A quantum dot of ten unit cubes in two layers

Layer 1:
· · A · ·
· · B · ·
C D E F ·
G H · · ·

Layer 2:
· · · · ·
· · · · ·
· · · I J
· · · · ·

Layers are stacked along z, with x to the right and y up the page. Bound the lowest eigenvalue λ of the continuum −∇² in the union of A to J, with ψ = 0 on its surface. Which shared faces matter most to the lower bound?

Bounds are rounded outwards (lower ones down, upper ones up). Gaps and losses come from the printed bounds.

Enlarging the dot lowers λ, so the enclosing 5×4×2 box gives λ ≥ π²(1/25 + 1/16 + 1/4) ≥ 3.479. The ball of the same volume 10, with a radius just under 1.3366, lies lower too (Faber–Krahn), so λ ≥ π²/1.3366² ≥ 5.524. Along a wall-to-wall chord of length ℓ, the kinetic energy is at least π²/ℓ² per unit probability. Summed over the axis-parallel chords through a point, 1/ℓ² is 1/16 + 1/9 + 1 = 169/144 in E; 1/16 + 1/4 + 1 = 21/16 in C, D and F; 1/4 + 1/4 + 1 = 3/2 in G, H and I; 1/9 + 1 + 1 = 19/9 in A and B; 1/4 + 1 + 1 = 9/4 in J. So λ ≥ 169π²/144 ≥ 11.58.

A plane section, which costs at least its own lowest level (certified separately), can replace two of the chords. Each cube then pays for its section and for the chord normal to it.

normal | sections and their lower bounds | a cheapest cube | λ ≥
x | ABE 10.96; CG, DH, FI 12.33; J 19.73 | E: 10.96 + π²/16 | 11.57
y | CDEFIJ 8.50; GH 12.33; A, B 19.73 | E: 8.50 + π²/9 | 9.59
z | ABCDEFGH 4.65; IJ 12.33 | F: 4.65 + π²/4 | 7.11

The inscribed 2×2×1 box CDGH gives λ ≤ 3π²/2 ≤ 14.81. A better trial state mixes the normalized ground states of two boxes, each extended by zero: u₁ on CDGH (2×2×1, level 14.81) and u₂ on CDEF (4×1×1, level 20.36). Where they overlap, (∫uᵢuⱼ, ∫∇uᵢ·∇uⱼ) is (0.360, 4.67) for u₁u₂. These are rounded to the safe side, and ψ = 10u₁ + u₂ has ∫ψ² ≥ 108.2 and ∫|∇ψ|² ≤ 1594.76, so λ ≤ 14.74.

Hersch's method gives each shared face its own number p, and adds p∫ψ² over that face to the energy on one side and −p∫ψ² on the other, which changes nothing in total. Each cube then separates into intervals with these Robin coefficients at their ends (∞ at walls), and λ is at least the lowest cube's level. The table gives each interval's two coefficients and its ground state, with rounded constants and coordinates measured within the cube, and adds up the exact levels, each rounded down.

cube | x ends: ground state | y | z | level ≥
A | (∞, ∞): sin(πx) | (−2.3, ∞): sinh(2.25(1−y)) | (∞, ∞): sin(πz) | 9.86 − 5.06 + 9.86 = 14.66
B | (∞, ∞): sin(πx) | (−2.3, 2.3): exp(−2.3y) | (∞, ∞): sin(πz) | 9.86 − 5.29 + 9.86 = 14.43
C | (∞, −0.2): sin(1.43x) | (−0.1, ∞): sin(1.50(1−y)) | (∞, ∞): sin(πz) | 2.05 + 2.26 + 9.86 = 14.17
D | (0.2, 1): cos(0.990x − 0.20) | (0.5, ∞): sin(1.84(1−y)) | (∞, ∞): sin(πz) | 0.97 + 3.37 + 9.86 = 14.20
E | (−1, 1): exp(−x) | (∞, 2.3): sin(2.35y) | (∞, ∞): sin(πz) | −1.00 + 5.50 + 9.86 = 14.36
F | (−1, ∞): (1−x) | (∞, ∞): sin(πy) | (∞, 1.3): sin(2.12z) | 9.86 + 4.49 = 14.35
G | (∞, −0.3): sin(1.35x) | (∞, 0.1): sin(1.63y) | (∞, ∞): sin(πz) | 1.82 + 2.66 + 9.86 = 14.34
H | (0.3, ∞): sin(1.74(1−x)) | (∞, −0.5): sin(1.17y) | (∞, ∞): sin(πz) | 3.03 + 1.35 + 9.86 = 14.24
I | (∞, 2.3): sin(2.35x) | (∞, ∞): sin(πy) | (−1.3, ∞): sinh(0.978(1−z)) | 5.50 + 9.86 − 0.96 = 14.40
J | (−2.3, ∞): sinh(2.25(1−x)) | (∞, ∞): sin(πy) | (∞, ∞): sin(πz) | −5.06 + 9.86 + 9.86 = 14.66

Hence λ ≥ 14.17, set by C, which beats the planes' 11.57. Subdividing tightens this. Each row below uses the optimal p on its grid for the lower bound, and Rayleigh–Ritz with piecewise triquadratic functions for the upper one. Graded parts grow as 1:3:5 from both ends.

parts per side | numbers p | functions | lower | upper | gap/upper | time
1 | 10 | 21 | 14.26 | 14.74 | 3.3% | 10 ms
2 equal | 160 | 363 | 14.41 | 14.64 | 1.6% | 30 ms
4 equal | 1600 | 3927 | 14.482 | 14.550 | 0.47% | 0.3 s
4 graded | 1600 | 3927 | 14.497 | 14.554 | 0.39% | 0.3 s
6 graded | 5760 | 14531 | 14.517 | 14.542 | 0.17% | 1.6 s

The undivided cubes give 14.26 with optimal p. Here one face at a time is held at p = 0, a plain Neumann cut, and the others are re-optimized.

face | size of its best p | λ ≥ | loss
B–E | 2.34 | 13.69 | 0.57
D–E | 1.07 | 13.92 | 0.34
D–H | 0.49 | 14.02 | 0.24
G–H | 0.29 | 14.21 | 0.05
E–F | 1.06 | 14.22 | 0.04
C–D | 0.22 | 14.23 | 0.03
F–I | 1.36 | 14.23 | 0.03
I–J | 2.38 | 14.24 | 0.02
A–B | 2.38 | 14.26 | <0.01
C–G | 0.04 | 14.26 | <0.01

The largest p, 2.38 at A–B (tied with one other), isn't the most needed: its two cubes hold 0.2% of the best trial state, and those of B–E hold 2.3%.